A Delsarte–Yudin test of a cyclic code of length 30 and dimension 14 over GF(2) as a ground state of 1/(r² + 1) on S²⁹

N = 16384 classical particles lie on the unit sphere in ℝ³⁰, and r is the chord between two. The energy E sums 1/(r² + 1) over all 134209536 pairs, and E₀ is its minimum. The candidate is the sequences of length 30 over GF(2) that obey the linear recurrence with characteristic polynomial z¹⁴ + z¹² + z¹¹ + z¹⁰ + z⁵ + z³ + 1, with each symbol replaced by ±1 and the whole vector normalized.

Bounds are rounded outwards (lower ones down, upper ones up). Unlike other decimals, differences from a bound (also as percentages) use its printed value.

Words that differ in w places have the inner product 1 − (1/15)w. The code is linear, and listing it gives each word's partners as 345 at w = 8, 5320 at w = 12, 8835 at w = 16, 1848 at w = 20, 35 at w = 24.

With t = x·y = 1 − r²/2, a pair has f(t) = 1/(3 − 2t). The zonal polynomials of S²⁹ are P₁ = t, P₂ = (30t² − 1)/29, P₃ = (32t³ − 3t)/29, P₄ = (1088t⁴ − 192t² + 3)/899, P₅ = (1224t⁵ − 340t³ + 15t)/899, P₆ = (15504t⁶ − 6120t⁴ + 510t² − 5)/9889, P₇ = (18240t⁷ − 9576t⁵ + 1260t³ − 35t)/9889, … Decimals are calculated from unrounded values, and then rounded.
t | partners n | f | P₂ | P₃ | P₄ | P₅
−3/5 | 35 | 5/21 | 49/145 | −639/3625 | 46803/561875 | −0.034192
−1/3 | 1848 | 3/11 | 7/87 | −5/783 | −397/72819 | 23/8091
−1/15 | 8835 | 15/47 | −13/435 | 643/97875 | 0.0024117 | −0.0010021
1/5 | 5320 | 5/13 | 1/145 | −43/3625 | −1837/561875 | 2099/2809375
7/15 | 345 | 15/31 | 83/435 | 6251/97875 | 0.014224 | −1449/2809375
So E/N = ½ Σ n f = 2772.5518. The candidate's structure factors S_k = 1 + Σ n P_k are S₁ = 0, S₂ = 0, S₃ = 0, S₄ = 278528/104625, S₅ = 0, S₆ = 1.0580, S₇ = 1.6714, S₈ = 0.97681, so it's a 3-design. Any configuration's S_k are sums of squares, and for h = Σ c_k P_k,
2E/N = 16384c₀ − h(1) + Σ n (f − h) + Σ_(k≥1) c_k S_k.
A bound needs h ≤ f and c₁, c₂, … ≥ 0.

In an ideal 7-design, the 16383 partners would have Σt = −1, Σt² = 8177/15, Σt³ = −1, Σt⁴ = 251/5, Σt⁵ = −1, Σt⁶ = 111/17, Σt⁷ = −1. Gauss quadrature puts them at the roots of 372606t⁴ + 152830t³ − 52269t² − 13485t + 606, that is at −0.5353, −0.2374, 0.0396, 0.3229, with weights 131.82, 4445.34, 9486.4, 2319.44. Let h touch f nearby. The divided differences of f at −1/2, −1/2, −1/3, −1/3, 0, 0, 1/3, 1/3 start, order by order, with 1/4, 1/8, 3/44, 9/242, 3/121, 2/121, 12/847, 72/5929.
Newton's products expand as
t + 1/2 = 1/2 + P₁
(t + 1/2)² = 17/60 + P₁ + (29/30) P₂
(t + 1/2)²(t + 1/3) = 23/180 + (65/96) P₁ + (58/45) P₂ + (29/32) P₃
(t + 1/2)²(t + 1/3)² = 563/8640 + (125/288) P₁ + (21373/18360) P₂ + (145/96) P₃ + (899/1088) P₄
(t + 1/2)²(t + 1/3)²t = 25/1728 + (2701/19584) P₁ + (1015/1836) P₂ + (1363/1152) P₃ + (4495/3264) P₄ + (899/1224) P₅
(t + 1/2)²(t + 1/3)²t² = 2701/587520 + (5/102) P₁ + (8729/36720) P₂ + (145/216) P₃ + (874727/744192) P₄ + (4495/3672) P₅ + (9889/15504) P₆
(t + 1/2)²(t + 1/3)²t²(t − 1/3) = 179/1762560 + (61/19584) P₁ + (377/13770) P₂ + (25549/196992) P₃ + (851353/2232576) P₄ + (322741/440640) P₅ + (9889/11628) P₆ + (9889/18240) P₇
So h = 0.33849134 + 0.23213559 P₁ + 0.15554323 P₂ + 0.10179389 P₃ + 0.06453268 P₄ + 0.038377638 P₅ + (13485/696388) P₆ + (2697/409640) P₇. The slack f − h = (72/5929)(t + 1/2)²(t + 1/3)²t²(t − 1/3)²/(3/2 − t) is nonnegative on [−1, 1). Hence E₀/N ≥ (16384c₀ − h(1))/2 ≈ (16384 × 0.33849134 − 5673/5929)/2, and
2772.442 ≤ E₀/N ≤ 2772.552.

These bounds differ by 0.110, which is 53% of the 0.206 saved over random positions. Of the slack, under 0.1% comes from t = −3/5, 0.3% from t = −1/15, 2.3% from t = 1/5, 4.3% from t = 7/15, 78.7% from S₄, 9.4% from S₆ and 5.0% from S₇.

Lower degrees give 2730 (degree 1, contacts at −6×10⁻⁵), 2755 (degree 2, contacts at −1, 0.033), 2771.3 (degree 3, contacts at −0.183, 0.182), 2772.00 (degree 4, contacts at −1, −0.15, 0.209), 2772.41 (degree 5, contacts at −0.313, −0.009, 0.295) and 2772.43 (degree 6).